XY star of seven spins with a mode that reaches two spins

With Pauli matrices X, Y, Z, and no cut-off on the quanta, whose energy is the unit,
H = h + a†a + gV(a + a†), g = 0.4,
h = 0.5(Z₁ + Z₂ + Z₃ + Z₄ + Z₅ + Z₆ + Z₇) − 0.5(X₁X₂ + Y₁Y₂ + X₁X₃ + Y₁Y₃ + X₁X₄ + Y₁Y₄ + X₁X₅ + Y₁Y₅ + X₁X₆ + Y₁Y₆ + X₁X₇ + Y₁Y₇),
V = Z₁ + Z₇.
Enclose the lowest energy E.

Bounds, which may include a small safety margin, are rounded outwards (lower ones down, upper ones up). Gaps come from the printed numbers.

h has the lowest level −4.94949. With |A|² = A†A, dropping |a + gV|² leaves h − 0.16V² ≥ −5.243, where
V² = 2 + 2Z₁Z₇.
The bound ignores the commutators
C = [h, V] = −i(X₁Y₂ − Y₁X₂ + X₁Y₃ − Y₁X₃ + X₁Y₄ − Y₁X₄ + X₁Y₅ − Y₁X₅ + X₁Y₆ − Y₁X₆),
D = [V, C] = 2(X₁X₂ + Y₁Y₂ + X₁X₃ + Y₁Y₃ + X₁X₄ + Y₁Y₄ + X₁X₅ + Y₁Y₅ + X₁X₆ + Y₁Y₆),
C†C = 10 − 2(Z₁Z₂ + Z₁Z₃ + Z₁Z₄ + Z₁Z₅ + Z₁Z₆ − X₂X₃ − Y₂Y₃ − X₂X₄ − Y₂Y₄ − X₂X₅ − Y₂Y₅ − X₂X₆ − Y₂Y₆ − X₃X₄ − Y₃Y₄ − X₃X₅ − Y₃Y₅ − X₃X₆ − Y₃Y₆ − X₄X₅ − Y₄Y₅ − X₄X₆ − Y₄Y₆ − X₅X₆ − Y₅Y₆).

Eigenstates have ⟨[H, Va]⟩ = ⟨(C − V)a − gV²⟩ = 0. Adding cg times this and its adjoint turns the square into |a + g(1 − c)V − gcC|², and leaves h − g²[(1 + c²)V² − c(1 − c)D + c²C†C]. Its lowest level, a lower bound on E for any c, is at least −5.188 at c = 0.05, −5.156 at 0.1, −5.147 at 0.15, −5.162 at 0.2 and −5.200 at 0.25 (near the best of eleven values tried, 60 ms in all). For c = 0.15 the operator is
h − 0.1636V² + 0.0204D − 0.0036C†C = −0.3632 + 0.5(Z₁ + Z₂ + Z₃ + Z₄ + Z₅ + Z₆ + Z₇) − 0.4592(X₁X₂ + Y₁Y₂ + X₁X₃ + Y₁Y₃ + X₁X₄ + Y₁Y₄ + X₁X₅ + Y₁Y₅ + X₁X₆ + Y₁Y₆) + 0.0072(Z₁Z₂ + Z₁Z₃ + Z₁Z₄ + Z₁Z₅ + Z₁Z₆ − X₂X₃ − Y₂Y₃ − X₂X₄ − Y₂Y₄ − X₂X₅ − Y₂Y₅ − X₂X₆ − Y₂Y₆ − X₃X₄ − Y₃Y₄ − X₃X₅ − Y₃Y₅ − X₃X₆ − Y₃Y₆ − X₄X₅ − Y₄Y₅ − X₄X₆ − Y₄Y₆ − X₅X₆ − Y₅Y₆) − 0.5(X₁X₇ + Y₁Y₇) − 0.3272Z₁Z₇.

The adiabatic bound works with the coordinate q = (a + a†)/2 instead. The zero-point energy of an oscillator of frequency κ gives a†a ≥ (1 − κ²)q² − (1 − κ)/2, and what is left can be minimized at each q. The lowest level of h + 0.8qV is concave in q, so it lies above its chords, and its slope is at most 1.6 in size. At q = −1, −0.8, …, 1 it is at least −4.878, −4.738, −4.639, −4.709, −4.823, −4.95, −5.09, −5.243, −5.41, −5.589, −5.781. With κ = 0.55 the worst piece is −4.873 − 0.895q + 0.6975q² − 0.225, at q ≈ 0.642, so E ≥ −5.386. A finer and wider grid gives −5.384 at κ = 0.55, and a coherent state at q = 0.4 gives E ≤ −5.082.

Ritz gives −5.084 with 1 quantum, −5.1111 with 2 and −5.115895 with 4. From below, E ≥ x if every 128×128 pivot Fₙ = h + n − x − (n + 1)g²VFₙ₊₁⁻¹V is positive, where a completed square shows Fₙ ≥ n/2 for large n. With that and Ritz at 15 quanta, E is in [−5.1159489, −5.1159488] (0.3 s). Relative to the shift from h's level (≈ 0.166) the gaps are 77% (square), 19% (commutator) and 161% (adiabatic).

uncertified means | h | V² | D | C†C
lowest level at c = 0 | −4.92 | 2.00 | 8.40 | 18.83
at c = 0.15 | −4.92 | 2.00 | 8.37 | 18.75
Ritz state, with ⟨a†a⟩ ≈ 0.17 | −4.90 | 1.99 | 8.28 | 18.78

As g varies, with the lower bounds on the left:
g | square | commutator (c) | adiabatic (κ) | E | coherent state
0.1 | −4.967 | −4.961 (0.15) | −5.038 (0.92) | [−4.959, −4.958] | −4.956
0.2 | −5.018 | −4.994 (0.15) | −5.137 (0.82) | [−4.987, −4.986] | −4.978
0.3 | −5.108 | −5.054 (0.15) | −5.250 (0.7) | [−5.037, −5.036] | −5.018
0.4 | −5.243 | −5.147 (0.15) | −5.384 (0.55) | [−5.116, −5.115] | −5.082
0.6 | −5.683 | −5.479 (0.15) | −5.757 (0.3) | [−5.412, −5.411] | −5.343
0.8 | −6.424 | −6.132 (0.1) | −6.536 (0.1) | [−6.061, −6.059] | −6.059